Ag–H stretches of AgH₂⁻ with 3 quanta

In AgH₂⁻, take 2 Ag–H bonds that share their Ag atom, and no other motion. With Δrᵢ a bond's extension and Morse parameters a = 1.53 Å⁻¹, let xᵢ = aᵢΔrᵢ ∈ ℝ, pᵢ = −i∂/∂xᵢ and yᵢ = 1 − exp(−xᵢ). Masses, angles and B3LYP/def2-TZVPPD force constants, rounded, give in cm⁻¹

H = 39.5(p₁² + p₂²) − 0.74p₁p₂ + 14700(y₁² + y₂²) + 3500y₁y₂.

With eigenvalues E₀ ≤ E₁ ≤ … counted by multiplicity, enclose the cluster E₆ to E₉, in which the bonds share 3 quanta. All claims are about this model, not about experiment.

Bounds, including derived ones and the highest Ritz value, are rounded outwards (lower ones down, upper ones up), and the fraction paid for each cross term is rounded up. Percentages come from the printed numbers.

Uncoupled, the Morse levels are 1524.008(v + ½) − 39.5(v + ½)². In products of those states the cluster's diagonal energies are 5618.7 for |30⟩, |03⟩; 5795.5 for |21⟩, |12⟩. Moving one quantum gives elements such as ⟨30|H|21⟩ = 122.2 and ⟨21|H|12⟩ = 141.5; for harmonic bonds 1 and 2 with a single quantum it would be −0.37·19.29 + 1750/19.29 = 83.6, where 19.29 is √(14700/39.5). The eigenvalues of this block are the usual local-mode estimate, and are not bounds.

To count levels, pay for each cross term out of its two squares (2|ab| ≤ a² + b²). That leaves 0.99 of the pᵢ² terms and 0.88 of the yᵢ² terms, so H is at least a sum of Morse oscillators with levels 1422.480(v + ½) − 39.105(v + ½)². It gives E₆ ≥ 5201.1, which is 302 too low. But it has just 10 states with at most 3 quanta, and the lowest of the others, |04⟩, proves E₁₀ ≥ 6310.7.

That is 319 above the highest Ritz value in those 10 products, 5991.28, so Temple's inequality, with that Ritz vector's variance, gives E₉ ≥ 5820.78. For the other levels it would divide by spacings inside the cluster. Lehmann's method needs only the outer gap: if (H − λ)(H − 6310.7) is negative on a j-dimensional space, then E_(10−j) > λ. The table gives the distance between Lehmann's and Ritz's bounds before rounding, for three levels and for the widest in the cluster, which is also given relative to the cluster's spread of 462.

quanta in the basis | functions | E₀ | E₆ | E₉ | widest | widest/spread | time
≤ 3 | 10 | 0.024 | 70 | 170 | 170 | 37% | 20 ms
≤ 5 | 21 | 0.00072 | 8.9 | 47 | 47 | 10% | 20 ms
≤ 7 | 36 | 4.2×10⁻⁵ | 0.88 | 0.68 | 0.88 | 0.19% | 30 ms
≤ 9 | 55 | 4.1×10⁻⁶ | 0.095 | 0.061 | 0.095 | 0.021% | 40 ms

The best enclosures are 1503.30716 ≤ E₀ ≤ 1503.30718 and the following. The last column is the Ritz state's weight on products with all quanta in one bond, uncertified.

level | enclosure | block's eigenvalue | which is | weight
E₆ | [5503.223, 5503.319] | 5519.36 | too high | 0.58
E₇ | [5554.861, 5554.916] | 5573.39 | too high | 0.88
E₈ | [5732.547, 5732.618] | 5753.10 | too high | 0.42
E₉ | [5965.655, 5965.717] | 5982.73 | too high | 0.11

The same calculation encloses the lower clusters. The lowest 2 levels of a cluster span [154.38, 154.39] with 1 quantum, [101.47, 101.49] with 2 and [51.54, 51.70] with 3. So for these Ag–H bonds the span provably shrinks from 1 to 3 quanta.

Gaps and ratios use the printed bounds unless stated. Intermediate decimals and uncertified values are each rounded from full precision.